Sums of squares for a spin-½ chain with XX, YY and Z terms

Each site n ∈ ℤ has a spin ½, with Pauli matrices Xₙ, Yₙ, Zₙ, and

H = Σₙ [XₙXₙ₊₁ − 1.5 YₙYₙ₊₁ + 0.5 Zₙ].

Bound the ground-state energy per site, e, by writing H as a constant plus squares.

Bounds are rounded outwards (lower ones down, upper ones up), but values after ≈ are rounded to the nearest. Gaps come from the printed numbers.

Term by term, e ≥ −3. Anticommuting terms do better: (X₁X₂ − 1.5Y₂Y₃ + 0.5Z₂)² = 3.5, so e ≥ −√3.5 ≥ −1.871.

A square A†A has a nonnegative mean, and a Pauli string's lies in [−1, 1]. Write ≃ for equality once summed over translates.
A = 1 − Z₄ + 5iY₁X₂ + 5X₂X₃ − 9iY₂X₃ − 3X₄X₅ + 10iY₁X₃ has A†A = 242 + 90Z₂ − 2Z₄ − 180Y₁Y₂ + 110X₂X₃ − 6X₄X₅ − 10X₂X₃Z₄ − 30X₂X₃X₄X₅ ≃ 242 + 88Z₁ + 104X₁X₂ − 180Y₁Y₂ − 10X₁X₂Z₃ − 30X₁X₂X₃X₄.
B = 10 + Z₂ + Z₃ + 3X₁X₂ − 8Y₂Y₃ + 3X₃X₄ has B†B = 184 + 20Z₂ + 20Z₃ + 60X₁X₂ − 160Y₂Y₃ + 2Z₂Z₃ + 60X₃X₄ + 6X₁X₂Z₃ + 6Z₂X₃X₄ + 18X₁X₂X₃X₄ ≃ 184 + 40Z₁ + 120X₁X₂ − 160Y₁Y₂ + 2Z₁Z₂ + 6X₁X₂Z₃ + 6Z₁X₂X₃ + 18X₁X₂X₃X₄.
C = 3Z₂ − Z₃ + iX₁Y₂ + 2iY₁X₂ − X₃X₄ has C†C = 16 + 6X₁X₂ − 12Y₁Y₂ + 4Z₁Z₂ − 6Z₂Z₃ − 6Z₂X₃X₄ ≃ 16 + 6X₁X₂ − 12Y₁Y₂ − 2Z₁Z₂ − 6Z₁X₂X₃.
The summand of H is then ≃ (1/314) A†A + (5/942) B†B + (5/942) C†C − 863/471 + (7/942) Z₁ − (13/942) Y₁Y₂, so e ≥ −863/471 − 7/942 − 13/942 = −291/157 ≈ −1.8535.

Matrix-product states of bond dimension χ give e ≤ −1.700 (χ = 2), −1.737 (χ = 4) and −1.740 (χ = 8 to 32). From its unrounded means, the best has ⟨A†A⟩ = 21.3, ⟨B†B⟩ = 5.0 and ⟨C†C⟩ = 1.976. With their weights these contribute 0.068 + 0.027 + 0.010 = 0.105 to its excess of about 0.114 over −291/157, and the leftover strings the rest. The best product state found has −1.542, which puts the correlation energy at about 0.198. Gaps to −1.740 below are fractions of that.

A semidefinite program finds the best squares built from all strings, of limited length, in a window of sites, with leftover terms of H bounded by their size:

most factors | most sites spanned | window | strings | e ≥ | gap | time
1 | 1 | 4 | 13 | −2.50001 | 384% | 0.01 s
1 | 1 | 12 | 37 | −2.50001 | 384% | 0.02 s
2 | 2 | 4 | 40 | −1.869 | 65% | 0.02 s
2 | 2 | 10 | 112 | −1.793 | 27% | 0.1 s
2 | 3 | 6 | 100 | −1.792 | 26% | 0.1 s
3 | 3 | 4 | 112 | −1.869 | 65% | 0.08 s
3 | 3 | 6 | 208 | −1.788 | 24% | 0.6 s
2 | 3 | 10 | 184 | −1.775 | 18% | 0.6 s
3 | 3 | 8 | 304 | −1.764 | 12% | 4 s
3 | 4 | 6 | 397 | −1.788 | 24% | 3 s

So −1.764 ≤ e ≤ −1.740. The lower bound comes from the row (3, 3, 8), by a separate certificate that is not printed. The row (2, 3, 10) falls from −1.775 to −1.781 when the squares may not use Yₙ anywhere, −1.780 without Xₙ, −1.780 without YₙYₙ₊₁, −1.780 without Zₙ, −1.779 without YₙYₙ₊₂, −1.778 without XₙYₙ₊₁, −1.778 without YₙXₙ₊₁ and −1.776 without the identity. Other strings, which it uses no more than these, were not tested.

uncertified mean | best row's optimum | trial state
XₙXₙ₊₁ | −0.444 | −0.424
YₙYₙ₊₁ | 0.783 | 0.778
Zₙ | −0.292 | −0.298
ZₙZₙ₊₁ | 0.433 | 0.419
XₙXₙ₊₁Zₙ₊₂ | 0.221 | 0.217
ZₙXₙ₊₁Xₙ₊₂ | 0.221 | 0.217
XₙXₙ₊₁Xₙ₊₂Xₙ₊₃ | 0.337 | 0.271